Sturm sequences for 14 bosons that pair into molecules

Atoms a and molecules b are bosons with a†a + 2b†b = 14, and H = Ub†²b² + δb†b + g(b†a² + h.c.). Enclose the two lowest levels E₀ and E₁ for
  (a) U = 1, δ = −6, g = 2
  (b) U = −2, δ = −1, g = 3
  (c) U = 2, δ = 2, g = 1
  (d) U = 1, δ = −6, g = 1

Bounds are rounded outwards (lower ones down, upper ones up), and square roots are rounded up. Percentages come from the rounded numbers as printed, and are rounded up.

(a) In the states with k molecules, for k = 0 to 7, H is tridiagonal, and the squared element from k to k + 1 is cₖ = g²(k + 1)(14 − 2k)(13 − 2k). The diagonal is d = (0, −6, −10, −12, −12, −10, −6, 0), and c = (728, 1056, 1080, 896, 600, 288, 56). With √c ≤ (27, 32.5, 32.9, 30, 24.5, 17, 7.5), Gershgorin gives E₀ ≥ −75.4. Gaussian elimination writes H − E as a sum of squares, weighted by the pivots q₀ = d₀ − E and qₖ₊₁ = dₖ₊₁ − E − cₖ/qₖ. By Sylvester's law of inertia, as many are negative as there are levels below E. They are exact fractions, shown rounded:
E | pivots (rounded) | levels below E
−65.6 | 65.60, 48.50, 33.83, 21.67, 12.26, 6.66, 16.35, 62.17 | 0
−65.5 | 65.50, 48.39, 33.68, 21.43, 11.69, 4.16, −9.68, 71.29 | 1
−44 | 44.00, 21.45, −15.22, 102.96, 23.30, 8.25, 3.07, 25.78 | 1
−43.9 | 43.90, 21.32, −15.64, 100.96, 23.03, 7.84, 1.17, −3.82 | 2
So −65.6 < E₀ < −65.5 and −44 < E₁ < −43.9. E₁ − E₀ is 21.6 to within 0.5%.

(b) The diagonal is d = (0, −1, −6, −15, −28, −45, −66, −91), and c = (1638, 2376, 2430, 2016, 1350, 648, 126). With √c ≤ (40.5, 48.8, 49.3, 44.9, 36.8, 25.5, 11.3), Gershgorin gives E₀ ≥ −109.7.
E | pivots (rounded) | levels below E
−103.7 | 103.70, 86.90, 70.36, 54.16, 38.48, 23.62, 10.26, 0.42 | 0
−103.6 | 103.60, 86.79, 70.22, 54.00, 38.26, 23.32, 9.81, −0.24 | 1
−94.4 | 94.40, 76.05, 57.16, 36.89, 11.74, −65.55, 38.29, 0.11 | 1
−94.3 | 94.30, 75.93, 57.01, 36.67, 11.33, −69.86, 37.58, −0.05 | 2
So −103.7 < E₀ < −103.6 and −94.4 < E₁ < −94.3. E₁ − E₀ is 9.3 to within 1.1%.

(c) The diagonal is d = (0, 2, 8, 18, 32, 50, 72, 98), and c = (182, 264, 270, 224, 150, 72, 14). With √c ≤ (13.5, 16.3, 16.5, 15, 12.3, 8.5, 3.8), Gershgorin gives E₀ ≥ −27.8.
E | pivots (rounded) | levels below E
−20.2 | 20.20, 13.19, 8.18, 5.21, 9.23, 53.95, 90.87, 118.05 | 0
−20.1 | 20.10, 13.05, 7.86, 3.76, −7.46, 90.21, 91.30, 117.95 | 1
−3.8 | 3.80, −42.09, 18.07, 6.86, 3.14, 6.09, 63.98, 101.58 | 1
−3.7 | 3.70, −43.49, 17.77, 6.51, 1.27, −64.26, 76.82, 101.52 | 2
So −20.2 < E₀ < −20.1 and −3.8 < E₁ < −3.7. E₁ − E₀ is 16.4 to within 0.7%.

(d) The diagonal is d = (0, −6, −10, −12, −12, −10, −6, 0), and c = (182, 264, 270, 224, 150, 72, 14). With √c ≤ (13.5, 16.3, 16.5, 15, 12.3, 8.5, 3.8), Gershgorin gives E₀ ≥ −43.5.
E | pivots (rounded) | levels below E
−38 | 38.00, 27.21, 18.30, 11.24, 6.08, 3.32, 10.33, 36.65 | 0
−37.9 | 37.90, 27.10, 18.16, 11.03, 5.59, 1.08, −35.01, 38.30 | 1
−26.3 | 26.30, 13.38, −3.43, 92.99, 11.89, 3.69, 0.76, 7.98 | 1
−26.2 | 26.20, 13.25, −3.72, 86.79, 11.62, 3.29, −1.68, 34.52 | 2
So −38 < E₀ < −37.9 and −26.3 < E₁ < −26.2. E₁ − E₀ is 11.7 to within 0.9%.